Grand potential of free fermions on the square–hexagon–dodecagon lattice at T = 1/2

The infinite square–hexagon–dodecagon lattice has sites A to L in each cell (r₁,r₂). The bonds are A–B, A–C, A–L(0,−1), B–D, B–K(1,−1), C–D, C–E, D–F, E–G, E–H, F–I, F–J, G–J(−1,0), G–K, H–I, H–K, I–L, J–L and their translates, where a bare letter means cell 0. Spinless fermions hop with the one-particle matrix h, whose elements are −1 on every bond, at zero chemical potential. With Boltzmann's constant 1, bound W = −T ln 2 − Ω, where Ω is the grand potential per site.

Bounds are rounded outwards (lower ones down, upper ones up), and the gaps between them come from the printed numbers.

Over h's eigenvalues ε, Ω = ⟨ε⟩/2 − T⟨ln 2cosh(ε/2T)⟩. So W is the mean of g(x) = (1/2) ln cosh(√x) over the spectrum of x = h². As a sum of T ln(1 + x/ν²) over Matsubara frequencies ν, g has derivatives of alternating sign. The largest absolute row sum of h is 3, so x ≤ 9.

Summing the squares in a row of hᵏ gives the diagonal of h²ᵏ.
h²: 3×1² = 3; h⁴: 3² + 2² + 4×1² = 17; h⁶: 2×6² + 5² + 3×2² + 4×1² = 113; h⁸: 17² + 14² + 2×9² + 2×8² + 2×3² + 3×2² + 4×1² = 809.

For k = 0, 1, …, the moments mₖ = ⟨xᵏ⟩ begin 1, 3, 17, 113, 809, 6063, 46835, 369407. The means of (9 − x)xᵏ begin 6, 10, 40, 208, 1218, 7732.

A Gauss, Radau or Lobatto rule replaces the spectrum by a few weighted nodes with the same moments up to order K, fixing none, one or both ends of x's range as nodes. The others are the roots of a polynomial that is orthogonal under the weight which vanishes at those ends. The rule integrates a Hermite interpolant of g, whose remainder has one sign, so rules with a node at 0 give lower bounds and the others upper bounds.
K = 1: Lobatto gives (2/3) g(0) + (1/3) g(9), so W ≥ 0.384.
   Gauss gives g(3), so W ≤ 0.535.
K = 2: Radau gives (8/17) g(0) + (9/17) g(17/3), so W ≥ 0.448.
   Radau gives (9/11) g(5/3) + (2/11) g(9) ≈ 0.2744 + 0.2099, so W ≤ 0.485.
K = 3: Lobatto gives (7/18) g(0) + (1/2) g(4) + (1/9) g(9) ≈ 0 + 0.33125 + 0.12830, so W ≥ 0.4595.
   Gauss, from the roots of 4x² − 31x + 25, gives 0.64777 g((31 − √561)/8) + 0.35223 g((31 + √561)/8) ≈ 0.12982 + 0.33932, so W ≤ 0.4692.
K = 4: Radau, from the roots of 25x² − 253x + 492, gives (79/246) g(0) + 0.42880 g(2.6262) + 0.250058 g(7.49384) ≈ 0 + 0.20706 + 0.25612, so W ≥ 0.4631.
   Radau, from the roots of 35x² − 212x + 120, gives 0.5622 g(0.6320) + 0.36231 g(5.4252) + (79/1047) g(9) ≈ 0.08080 + 0.29809 + 0.08712, so W ≤ 0.4661.
K = 5: Lobatto, from the roots of 120x² − 965x + 1364, gives 0.2716 g(0) + 0.3847134 g(1.829844) + 0.285944 g(6.21182) + 0.0577555 g(9) ≈ 0 + 0.139319 + 0.258211 + 0.066688, so W ≥ 0.46421.
   Gauss, from the roots of 79x³ − 999x² + 3101x − 1247, gives 0.49970 g(0.47091) + 0.324811 g(4.20702) + 0.175485 g(7.96764) ≈ 0.054719 + 0.223203 + 0.187162, so W ≤ 0.46509.
K = 6: Radau, from the roots of 1247x³ − 17482x² + 66284x − 53395, gives 0.20275 g(0) + 0.358062 g(1.09926) + 0.28880 g(4.7929) + 0.150389 g(8.12708) ≈ 0 + 0.08435 + 0.21784 + 0.16249, so W ≥ 0.46468.
   Radau, from the roots of 1667x³ − 18682x² + 50909x − 18091, gives 0.473931 g(0.416715) + 0.293408 g(3.64455) + 0.194566 g(7.14569) + 0.038095 g(9) ≈ 0.046283 + 0.181569 + 0.193082 + 0.043987, so W ≤ 0.46493.

Gaps are relative to the last row's midpoint, W ≈ 0.465, and some odd K are skipped.
K | W ≥ | W ≤ | gap/W
6 | 0.46468 | 0.46493 | 0.054%
7 | 0.464786 | 0.464861 | 0.016%
8 | 0.464811 | 0.464836 | 0.0054%
10 | 0.4648182 | 0.4648206 | 0.00052%
12 | 0.46481934 | 0.46481957 | 4.9×10⁻⁵%
These rules and 20 exact moments took 0.5 s. The high-temperature series begins 3/4 − 17/24 + 113/90 − 13753/5040 ≈ −1.432, with growing terms from the second on. At K = 8, knowing only x ≤ 18 gives W ≤ 0.464850, and having no ceiling W ≤ 0.464861, which multiply the gap by 1.6 and 2.0.

The derivatives of ½√x tanh(√x/2T) and of √x alternate too. At K = 12, the first gives the energy −0.6687783 ≤ ⟨H − μN⟩ ≤ −0.6687754 per site, hence for the entropy s = (⟨H − μN⟩ − Ω)/T, 0.2852292 ≤ s ≤ 0.2852356. The second gives −0.7440 ≤ Ω ≤ −0.7357 at T = 0.